Weighted clusters for the spin-1/2 ring-exchange model on the square-kagome lattice with centred octagons, J = (1, 1, 1, 1), K = 1

Spins 1/2 sit on the infinite square-kagome lattice with centred octagons. Its 2D cell has seven sites (A, B1, B2, C1 to C4), and C2(0,1) is C2 shifted by (0,1) cells. Each cell's 20 bonds form four symmetry classes:
class 1, J₁ = 1: B1–C1, B1–C2, B1–C3, B1–C4, B2–C1, B2–C2(0,1), B2–C3(1,0), B2–C4(1,1) (making a connected net)
class 2, J₂ = 1: C1–C2(0,1), C1–C3, C2–C4, C3–C4(0,1) (making squares)
class 3, J₃ = 1: A–B1, A–B1(1,0), A–B2, A–B2(0,−1) (spokes, making a connected net)
class 4, J₄ = 1: A–C1, A–C2, A–C3(1,0), A–C4(1,0) (spokes, making four-arm stars)
H = Σ J Sᵢ·Sⱼ + K Σ R counts each bond once, with K = 1 and ħ = 1. Each cell has a term R on the ring C1–C2(0,1)–C4(0,1)–C3. It is the cyclic permutation of the four spins plus its inverse. Bound the ground-state energy per site, e.

Bounds are rounded outwards (lower ones down, upper ones up). Unless stated otherwise, gaps and percentages come from the printed numbers.

Let c₁, c₂, c₃, c₄ be the means of ⟨S·S⟩ over each class and r that of ⟨R⟩ over the rings. Then e = (8/7)c₁ + (4/7)c₂ + (4/7)c₃ + (4/7)c₄ + (1/7)r. One bond has S·S = −3/4, 1/4 at total spin 0, 1, with levels −0.75, 0.25. R lies between −2 and 2. Term by term, e ≥ −(20/7) × 0.75 − (1/7) × 2 > −2.4286.

Any state bounds e from above. These repeat a unit along the given cell vectors, perhaps with commuting or disjoint gates on top, so that interval arithmetic can evaluate them on the infinite lattice.
optimized unit | repeated by | e ≤
14 unentangled spins | (1,1) (1,−1) | −0.3703
one 16-site and one 12-site cluster | (2,−2) (1,1) | −0.7134
one 16-site and one 12-site cluster joined by five 4-site and one 3-site gate | (2,−2) (1,1) | −0.7350

For Anderson's cluster bound, spread one cell's total couplings, 8 for c₁, 4 for c₂, 4 for c₃, 4 for c₄ and 1 for r, over the matching terms in a cluster, to make an operator W. Averaged over its symmetry copies, ⟨W⟩ = 7e in the ground state, so e ≥ λ/7 for its lowest eigenvalue λ. The weights can be tuned, and other terms added with weights that cancel over equivalent places, since neither changes that average. These are five of 38 clusters tried with tuned weights, each the best trade-off of bound and simplicity in its size range, except IV, picked as a weaker contrast:
I, a triangle with six of its eight neighbours: B1, C1, C3, A, A(−1,0), C2, C4, C2(0,1), C4(0,1)
II, a class-1 bond with its seven neighbours and two further sites: B1, C1, C3, A, C2, C4, A(−1,0), B2, C2(0,1), C4(0,1), A(0,1)
III, C1 with its five neighbours and seven further sites: C1, A, C3, C2(0,1), C4(0,1), B1, B2, C2, C3(1,0), A(−1,0), A(0,1), C4, C4(1,1)
IV, B1 with its six neighbours and six further sites: B1, A, A(−1,0), C1, C2, C3, C4, C1(0,−1), C2(0,1), C3(0,−1), C4(0,1), B1(0,1), B1(0,−1)
V, a class-2 square with its eight neighbours and four further sites: C1, C3, C4(0,1), C2(0,1), B1, B1(0,1), B2, B2(−1,0), A, A(−1,0), A(0,1), A(−1,1), C1(0,1), C3(0,1), C2, C4

The table has certified lower bounds on e, with the number of free weights in brackets. The gap is from a row's best bound to the best trial state's energy, relative to 0.7707, that state's depth below the infinite-temperature energy 1/28.
cluster | sites | bonds by class | equal weights | tuned weights | added pair terms | added four-site terms | gap | seconds
I | 9 | 4+5+2+4 | −0.8524 | −0.8142 (5) | −0.8039 (7) | −0.7911 (37) | 7.3% | 0.5
II | 11 | 6+5+4+5 | −0.8847 | −0.8011 (16) | −0.7904 (35) | not run | 7.2% | 1
III | 13 | 8+6+4+7 | −0.8718 | −0.7920 (9) | −0.7863 (20) | not run | 6.7% | 2
IV | 13 | 8+8+2+4 | −0.9454 | −0.8074 (3) | −0.7933 (5) | not run | 7.6% | 1
V | 16 | 12+6+8+8 | −0.8792 | −0.7839 (6) | −0.7779 (12) | not run | 5.6% | 25
On V, tuned weights close 66% of the gap from −0.8792 and added pair terms 4.2%. The 11 sites of II beat the 13 of IV by 0.0029.

Number the sites of V from 1 to 16. Each row's terms share its weight evenly.
for | terms | equal weight | mean in a ground state of that W | tuned weight
c₁ | 1–5, 2–5, 3–6, 4–6 | 8/3 | −0.174 | 4.08
c₁ | 1–7, 2–8, 3–8, 4–7 | 8/3 | −0.171 | 2.3
c₁ | 5–15, 5–16, 6–13, 6–14 | 8/3 | −0.058 | 1.62
c₂ | 1–2, 3–4 | 4/3 | −0.244 | 1.76
c₂ | 1–4, 2–3 | 4/3 | −0.245 | 2.02
c₂ | 13–14, 15–16 | 4/3 | −0.616 | 0.22
c₃ | 5–9, 5–10, 6–11, 6–12 | 2 | −0.340 | 2.72
c₃ | 7–9, 7–11, 8–10, 8–12 | 2 | −0.382 | 1.28
c₄ | 1–9, 2–10, 3–12, 4–11 | 2 | 0.078 | 3.55
c₄ | 9–15, 10–16, 11–13, 12–14 | 2 | −0.181 | 0.45
r | 1–4–3–2 | 1 | −1.955 | 1
Equal weights let c₂ be −0.616 on 13–14 but −0.244 on the equivalent 1–2. Tuning gives these two terms the weights 0.11 and 0.88, and both means become −0.238 in a mixture of the tuned W's lowest states. For total Sᶻ = 0, 1, 2, 3, 4, W's lowest levels are −5.4877, −5.4877, −5.4877, −5.4507, −4.9078, and no other sector goes below the least of them. With these rounded weights, interval Cholesky factorization proves W ≥ −5.4878, so e ≥ −0.7840. The table's −0.7839 comes from a separate certificate, with the weights tuned to seven decimals.

That optimum still tells apart operators that the lattice makes equivalent. Added terms equalize the sets (a), (b) and (c) in turn, each the best of up to four tried, using four of the six further free weights.
set | added terms | mean just before its turn | weight
(a) | S·S on 1–10, 2–9, 3–11, 4–12 | 0.040 | −0.02
(a) | S·S on 1–11, 2–12, 3–10, 4–9 | 0.024 | −0.39
(a) | S·S on 9–16, 10–15, 11–14, 12–13 | 0.106 | 0.41
(b) | S·S on 5–6 | 0.111 | −0.21
(b) | S·S on 7–8 | 0.177 | 0.21
(c) | S·S on 1–6, 2–6, 3–5, 4–5 | −0.089 | 0.53
(c) | S·S on 1–8, 2–7, 3–7, 4–8 | −0.113 | −0.53
The eleven earlier weights are now 4.19, 1.6, 2.21, 1.39, 2.29, 0.32, 3.35, 0.65, 3.45, 0.55, 1. With this rounding, W ≥ −5.4523, so e ≥ −0.7789, a gain of 0.0051. With unrounded weights, the three steps bring 57%, 25% and 18% of the gain. The table's −0.7779 comes from a separate certificate, with all twelve free weights tuned to seven decimals.

The best lower bound is the table's entry for V with added pair terms, whose certificate isn't printed. So −0.7779 ≤ e ≤ −0.7350, which is 0.3647 to 0.4076 below the unentangled state's −0.3703. Diagonalizing 14 sites with periods (1,1) (1,−1) gives an uncertified −0.7749.
uncertified mean | optimum of cluster V | best trial state | difference × coefficient in e
c₁ | −0.1369 | −0.1587 | −0.0249
c₂ | −0.2403 | −0.2436 | −0.0019
c₃ | −0.3348 | −0.3273 | 0.0043
c₄ | −0.0352 | 0.0880 | 0.0704
r | −1.9085 | −1.9439 | −0.0051
The last column adds up to 0.0428, which differs from cluster V's gap of 0.0429 owing to rounding.

Retuning cluster III, without added terms, at other values of K gives these bounds, beside some of its uncertified means:
K | e ≥ | r
0.25 | −0.6227 | −0.94
0.5 | −0.6658 | −1.45
0.75 | −0.7257 | −1.81
1.25 | −0.8600 | −1.92
1.5 | −0.9289 | −1.94
2 | −1.0682 | −1.96
Used as a trial state at another K, the original ground state has energy e + ((1/7)r)(K − 1), which can't be below that row's bound. Since e ≤ −0.7350, K = 0.25 gives r ≤ (−0.6227 + 0.7350)/(−3/28) ≤ −1.048.